The curvature of the energy in N for atoms coupled to cavities on a graph of five sites and seven bonds

The bonds ⟨ij⟩ are 1–2, 1–3, 2–3, 2–4, 2–5, 3–4, 3–5. N bosonic excitations hop by −Σ t(bᵢ†bⱼ + bⱼ†bᵢ). On sites 1, 4 and 5 a two-level atom holds at most one, at energy δ, and elsewhere a cavity holds any number, at energy 0. With E(N) the lowest eigenvalue, is G = E(N + 1) + E(N − 1) − 2E(N) positive?
  (a) N = 3; t = 1; δ = −1
  (b) N = 3; t = 1; δ = −4

Bounds are rounded outwards (lower ones down, upper ones up). Percentages come from the rounded numbers as printed.

(a) Take N = 2. Use the symmetric wavefunction ψ of the N positions, labelled by the sites' occupations. A hop from a site with n bosons then carries a factor n. No off-diagonal element is positive, so by Perron–Frobenius some ground state is nonnegative and has every symmetry. Up to the site permutations (1 4 5), (1 4) and (2 3), the amplitudes (with their weights) are ψ₁ on 11000 (12), ψ₂ on 10010 (6), ψ₃ on 02000 (2), ψ₄ on 01100 (2). The weight w counts the configurations that share an amplitude, times N!/Π nᵢ!. H is symmetric for the squared norm Σ wψ², and ⟨H⟩ = Σ wψ(Hψ)/Σ wψ². On the amplitudes, H acts as
  (Hψ)₁ = −2ψ₁ − 2ψ₂ − ψ₃ − ψ₄
  (Hψ)₂ = −4ψ₁ − 2ψ₂
  (Hψ)₃ = −6ψ₁ − 2ψ₄
  (Hψ)₄ = −6ψ₁ − 2ψ₃
For any positive ψ, the lowest level is a weighted average of the entry-by-entry ratios Hψ/ψ, as the overlap of ψ with that nonnegative ground state shows. So the least ratio is a lower bound (Barta), while ⟨H⟩ is an upper bound. ψ = (29, 26, 39, 39) gives Hψ = (−188, −168, −252, −252), with ratios of about −6.48, −6.46, −6.46, −6.46. The least gives E(2) ≥ −188/29 ≥ −6.4828, and ⟨H⟩ = (−65424 − 26208 − 19656 − 19656)/(10092 + 4056 + 3042 + 3042) = −5456/843 ≤ −6.4721.

Take N = 3. The amplitudes (with their weights) are ψ₁ on 12000 (18), ψ₂ on 11100 (18), ψ₃ on 11010 (36), ψ₄ on 10011 (6), ψ₅ on 03000 (2), ψ₆ on 02100 (6). Now
  (Hψ)₁ = −ψ₁ − 2ψ₂ − 4ψ₃ − ψ₅ − ψ₆
  (Hψ)₂ = −2ψ₁ − ψ₂ − 4ψ₃ − 2ψ₆
  (Hψ)₃ = −2ψ₁ − 2ψ₂ − 3ψ₃ − ψ₄
  (Hψ)₄ = −6ψ₃ − 3ψ₄
  (Hψ)₅ = −9ψ₁ − 3ψ₆
  (Hψ)₆ = −3ψ₁ − 6ψ₂ − ψ₅ − 2ψ₆
ψ = (19, 19, 15, 15, 28, 28) gives Hψ = (−173, −173, −136, −135, −255, −255), with ratios of about −9.11, −9.11, −9.07, −9, −9.11, −9.11. The least gives E(3) ≥ −255/28 ≥ −9.1072, and ⟨H⟩ = (−59166 − 59166 − 73440 − 12150 − 14280 − 42840)/(6498 + 6498 + 8100 + 1350 + 1568 + 4704) ≤ −9.0898.

Take N = 4. The amplitudes (with their weights) are ψ₁ on 13000 (24), ψ₂ on 12100 (72), ψ₃ on 12010 (72), ψ₄ on 11110 (72), ψ₅ on 11011 (48), ψ₆ on 04000 (2), ψ₇ on 03100 (8), ψ₈ on 02200 (6). Now
  (Hψ)₁ = −ψ₁ − 3ψ₂ − 6ψ₃ − ψ₆ − ψ₇
  (Hψ)₂ = −ψ₁ − 3ψ₂ − 2ψ₃ − 4ψ₄ − ψ₇ − ψ₈
  (Hψ)₃ = −2ψ₁ − 2ψ₂ − 2ψ₃ − 2ψ₄ − 2ψ₅
  (Hψ)₄ = −4ψ₂ − 2ψ₃ − 2ψ₄ − 2ψ₅
  (Hψ)₅ = −3ψ₃ − 3ψ₄ − 4ψ₅
  (Hψ)₆ = −12ψ₁ − 4ψ₇
  (Hψ)₇ = −3ψ₁ − 9ψ₂ − ψ₆ − 3ψ₈
  (Hψ)₈ = −12ψ₂ − 4ψ₇
ψ = (16, 16, 11, 11, 9, 26, 26, 26) gives Hψ = (−182, −182, −126, −126, −102, −296, −296, −296), with ratios of about −11.375, −11.375, −11.45, −11.45, −11.33, −11.38, −11.38, −11.38. The least gives E(4) ≥ −126/11 ≥ −11.4546, and ⟨H⟩ = (−69888 − 209664 − 99792 − 99792 − 44064 − 15392 − 61568 − 46176)/(6144 + 18432 + 8712 + 8712 + 3888 + 1352 + 5408 + 4056) ≤ −11.3984.

Hence G ≥ −11.4546 − 6.4828 − 2·(−9.0898) = 0.2422 and G ≤ −11.3984 − 6.4721 − 2·(−9.1072) = 0.3439, a range of 33% of the uncertified numerical value 0.309. So G > 0, and at any chemical potential μ strictly between −2.607 and −2.3648, E − μN is lower at N = 3 than at 2 or 4.

(b) Take N = 2. Up to the site permutations (1 4 5), (1 4) and (2 3), the amplitudes (with their weights) are ψ₁ on 11000 (12), ψ₂ on 10010 (6), ψ₃ on 02000 (2), ψ₄ on 01100 (2). Now
  (Hψ)₁ = −5ψ₁ − 2ψ₂ − ψ₃ − ψ₄
  (Hψ)₂ = −4ψ₁ − 8ψ₂
  (Hψ)₃ = −6ψ₁ − 2ψ₄
  (Hψ)₄ = −6ψ₁ − 2ψ₃
ψ = (19, 35, 14, 14) gives Hψ = (−193, −356, −142, −142), with ratios of about −10.16, −10.17, −10.14, −10.14. The least gives E(2) ≥ −356/35 ≥ −10.1715, and ⟨H⟩ = (−44004 − 74760 − 3976 − 3976)/(4332 + 7350 + 392 + 392) ≤ −10.1649.

Take N = 3. The amplitudes (with their weights) are ψ₁ on 12000 (18), ψ₂ on 11100 (18), ψ₃ on 11010 (36), ψ₄ on 10011 (6), ψ₅ on 03000 (2), ψ₆ on 02100 (6). Now
  (Hψ)₁ = −4ψ₁ − 2ψ₂ − 4ψ₃ − ψ₅ − ψ₆
  (Hψ)₂ = −2ψ₁ − 4ψ₂ − 4ψ₃ − 2ψ₆
  (Hψ)₃ = −2ψ₁ − 2ψ₂ − 9ψ₃ − ψ₄
  (Hψ)₄ = −6ψ₃ − 12ψ₄
  (Hψ)₅ = −9ψ₁ − 3ψ₆
  (Hψ)₆ = −3ψ₁ − 6ψ₂ − ψ₅ − 2ψ₆
ψ = (5, 5, 8, 22, 4, 4) gives Hψ = (−70, −70, −114, −312, −57, −57), with ratios of about −14, −14, −14.25, −14.18, −14.25, −14.25. The least gives E(3) ≥ −57/4 = −14.25, and ⟨H⟩ = (−6300 − 6300 − 32832 − 41184 − 456 − 1368)/(450 + 450 + 2304 + 2904 + 32 + 96) ≤ −14.1821.

Take N = 4. The amplitudes (with their weights) are ψ₁ on 13000 (24), ψ₂ on 12100 (72), ψ₃ on 12010 (72), ψ₄ on 11110 (72), ψ₅ on 11011 (48), ψ₆ on 04000 (2), ψ₇ on 03100 (8), ψ₈ on 02200 (6). Now
  (Hψ)₁ = −4ψ₁ − 3ψ₂ − 6ψ₃ − ψ₆ − ψ₇
  (Hψ)₂ = −ψ₁ − 6ψ₂ − 2ψ₃ − 4ψ₄ − ψ₇ − ψ₈
  (Hψ)₃ = −2ψ₁ − 2ψ₂ − 8ψ₃ − 2ψ₄ − 2ψ₅
  (Hψ)₄ = −4ψ₂ − 2ψ₃ − 8ψ₄ − 2ψ₅
  (Hψ)₅ = −3ψ₃ − 3ψ₄ − 13ψ₅
  (Hψ)₆ = −12ψ₁ − 4ψ₇
  (Hψ)₇ = −3ψ₁ − 9ψ₂ − ψ₆ − 3ψ₈
  (Hψ)₈ = −12ψ₂ − 4ψ₇
ψ = (8, 8, 10, 10, 17, 8, 8, 8) gives Hψ = (−132, −132, −166, −166, −281, −128, −128, −128), with ratios of about −16.5, −16.5, −16.6, −16.6, −16.53, −16, −16, −16. The least gives E(4) ≥ −83/5 = −16.6, and ⟨H⟩ = (−25344 − 76032 − 119520 − 119520 − 229296 − 2048 − 8192 − 6144)/(1536 + 4608 + 7200 + 7200 + 13872 + 128 + 512 + 384) ≤ −16.5376.

Hence G ≥ −16.6 − 10.1715 − 2·(−14.1821) = 1.5927 and G ≤ −16.5376 − 10.1649 − 2·(−14.25) = 1.7975, a range of 12% of the numerical value 1.662. So G > 0, and at any chemical potential μ strictly between −4.0106 and −2.4179, E − μN is lower at N = 3 than at 2 or 4.